Is there a complete gap above band 1 of a body-centred orthorhombic lattice with space group I222?

An atom in the infinite continuum has H = −∇² + V with

V = 4 cos x cos y − 3 cos x cos z + 3 sin 2x sin y sin z.

The coordinates are the phases bᵢ·r of the conventional cell's reciprocal basis, so ∇² = ∂x² + 1.5∂y² + 2∂z², with energies in units of ħ²b₁²/2m. Reciprocal vectors G = (h, j, l) have integer entries with h + j + l even, and |G|² = h² + 1.5j² + 2l². Bound Δ = min E₂(k) − max E₁(k), over the whole Brillouin zone of the primitive cell.

Bounds are rounded outwards (lower ones down, upper ones up), and squared distances are rounded up. Percentages and bounds on Δ come from the printed numbers, unless marked “before rounding” or “by slope”.

Term by term V ≥ −(4×1 + 3×1 + 3×1) = −10, and subdividing the cell proves V ≥ v = −7.01. Treated as separate oscillators (uncertified), the wells give Δ ≈ 3.5.

well at (in units of π) | per primitive cell | V | curvatures κ | quanta √(2κ) | lowest level
(0, 1, 0) | 1 | −7.00 | 6.00, 6.00, 7.00 | 3.46, 3.46, 3.74 | −1.67

Symmetry and time reversal leave 1/8 of the zone, a polyhedron with corners Γ = (0, 0, 0), (1, 0, 0), (1, 1/6, 0), (0, 5/6, 0), (1, 0, 1/4), (1/2, 1/2, 1/2), (0, 0, 3/4), (1, 1/6, 1/4), (0, 5/6, 1/4) and (0, 1/6, 3/4), where |k|² ≤ 7/6. Plane waves up to a cutoff give upper bounds. On the rest H(k) ≥ d(G) = (|G| − |k|max)² − 7.01. If every d exceeds 0.5, subtracting Σ V|G⟩⟨G|V/(d − 0.5) over them (Schur) gives a lower matrix, whose levels below 0.5 are lower bounds at every k. Where a coarse search puts the edges, the two matrices give:

G² up to | waves | least d | E₁ at (1, 0, 1/4) | E₂ at (0, 1/2, 1/2)
8 | 27 | (√9 − 1.08)² − 7.01 ≈ −3.3 | ≤ −1.93, no lower bound | ≤ 0.22, no lower bound
14.5 | 67 | (√15.5 − 1.08)² − 7.01 ≈ 1.2 | [−2.67, −2.22] | [−1.28, −0.18]
24 | 151 | (√25 − 1.08)² − 7.01 ≈ 8.4 | [−2.2746, −2.2701] | [−0.2316, −0.2256]
36 | 287 | (√38 − 1.08)² − 7.01 ≈ 18.8 | [−2.27240, −2.27228] | [−0.22853, −0.22843]

With 287 waves, the symmetry points and corners (not all listed) show that Δ ≤ −0.22 + 2.28 = 2.06:

k | levels for V = 0 | E₁ | E₂
Γ | 0, 5/2 (×4) | [−2.37, −2.36] | [0.38, 0.39]
(1/2, 1/2, 0) | 5/8 (×2) | [−2.32, −2.31] | [−0.05, −0.04]
(1/2, 0, 1/2) | 3/4 (×2) | [−2.29, −2.28] | [−0.22, −0.21]
(0, 1/2, 1/2) | 7/8 (×2) | [−2.28, −2.27] | [−0.23, −0.22]
(1, 0, 0) | 1 (×2) | [−2.29, −2.28] | [0.01, 0.02]

In between, use that H(k) − |k|² is affine in k. Cut the domain into nine cells and freeze the lowest state of each centre. Its energy is at least E₁ and convex in k, so the corners prove E₁ ≤ −1.64:

corners (worst 6 cells) | top Ritz value there
Γ, (1, 1/6, 0), (0, 5/6, 0), (0, 5/6, 1/4) | −1.99, −1.64, −2.00, −1.93
Γ, (1, 0, 1/4), (0, 0, 3/4), (0, 1/6, 3/4) | −1.91, −1.66, −1.98, −1.96
Γ, (1, 0, 0), (1, 0, 1/4), (1, 1/6, 1/4) | −1.77, −2.17, −2.16, −2.14
Γ, (1, 0, 0), (1, 1/6, 0), (1, 1/6, 1/4) | −1.78, −2.18, −2.19, −2.12
Γ, (1, 1/6, 0), (1/2, 1/2, 1/2), (0, 5/6, 1/4) | −1.95, −1.79, −2.02, −1.82
Γ, (1, 0, 1/4), (1/2, 1/2, 1/2), (1, 1/6, 1/4) | −1.81, −2.07, −1.96, −2.12

For E₂, cut the domain afresh, and in each cell add to the lower matrix a large multiple of the projector on the centre's lowest state. That has rank one, so the least eigenvalue μ is still at most E₂. For any point c, μ − |k − c|² is concave in k, so its least value at the corners bounds the whole cell. With rounded entries this gives E₂ ≥ −0.78:

corners (worst 6 cells) | μ there | c | squared distance to c | least difference
Γ, (1, 1/6, 0), (0, 5/6, 0), (0, 5/6, 1/4) | 0.09, −0.38, −0.15, −0.26 | (0.53, 0.48, 0.12) | 0.66, 0.40, 0.50, 0.51 | −0.78
Γ, (1, 1/6, 0), (1/2, 1/2, 1/2), (0, 5/6, 1/4) | 0.09, −0.30, −0.37, −0.27 | (0.51, 0.49, 0.12) | 0.65, 0.43, 0.29, 0.48 | −0.75
Γ, (1, 0, 1/4), (0, 0, 3/4), (0, 1/6, 3/4) | 0.04, −0.33, −0.26, −0.30 | (0.5, 0.08, 0.49) | 0.74, 0.38, 0.40, 0.40 | −0.71
Γ, (1, 0, 1/4), (1/2, 1/2, 1/2), (0, 1/6, 3/4) | 0.06, −0.24, −0.25, −0.36 | (0.46, 0.09, 0.51) | 0.75, 0.44, 0.26, 0.34 | −0.70
Γ, (1/2, 1/2, 1/2), (0, 5/6, 1/4), (0, 1/6, 3/4) | −0.02, −0.23, −0.14, −0.31 | (0, 0.34, 0.43) | 0.55, 0.30, 0.43, 0.25 | −0.57
Γ, (1, 1/6, 0), (1/2, 1/2, 1/2), (1, 1/6, 1/4) | 0.11, −0.11, −0.38, −0.08 | (0.55, 0.33, 0.29) | 0.64, 0.42, 0.14, 0.25 | −0.53

Conversely, E₁ ≥ −2.27240 at (1, 0, 1/4) and E₂ ≤ −0.22843 at (0, 1/2, 1/2), so Δ ≤ 2.04397. The slack is the distance to that, as a share of its size. Now bisect the worst cell repeatedly, each half keeping its parent's bound if that is better. Here the corner values and distances aren't rounded. For comparison, the last column uses only that √(E + 7.01) has slope at most 1 in k, with at least as many cells.

cells | max E₁ ≤ | min E₂ ≥ | Δ ≥ | slack | time | Δ ≥, by slope
9 + 9 | −1.64 | −0.77 | 0.87 | 57% | 1.1 s | −5.71
40 + 40 | −1.96 | −0.38 | 1.58 | 23% | 7.4 s | −3.33
200 + 200 | −2.190 | −0.246 | 1.944 | 4.9% | 60 s | −0.77
800 + 800 | −2.250 | −0.229 | 2.021 | 1.1% | 240 s | 0.41

So 2.021 ≤ Δ ≤ 2.04397, and the gap is complete. Before rounding, the cutoff's uncertainty in the two levels behind the upper bound makes up under 1% of this interval. Discarding the cells whose bounds rule them out puts the minimum within 0.072 of (0, 1/2, 1/2), up to symmetry. The oscillator estimate is about 1.7 times the gap.

The same proof at other depths gives:

V scaled by | max E₁ | min E₂ | Δ
0.25 | [0.58, 0.68] | [0.72, 0.76] | [0.04, 0.18]
0.5 | [−0.26, −0.16] | [0.59, 0.62] | [0.75, 0.88]
0.75 | [−1.23, −1.12] | [0.25, 0.27] | [1.37, 1.50]
1 | [−2.27240, −2.250] | [−0.229, −0.22843] | [2.021, 2.04397]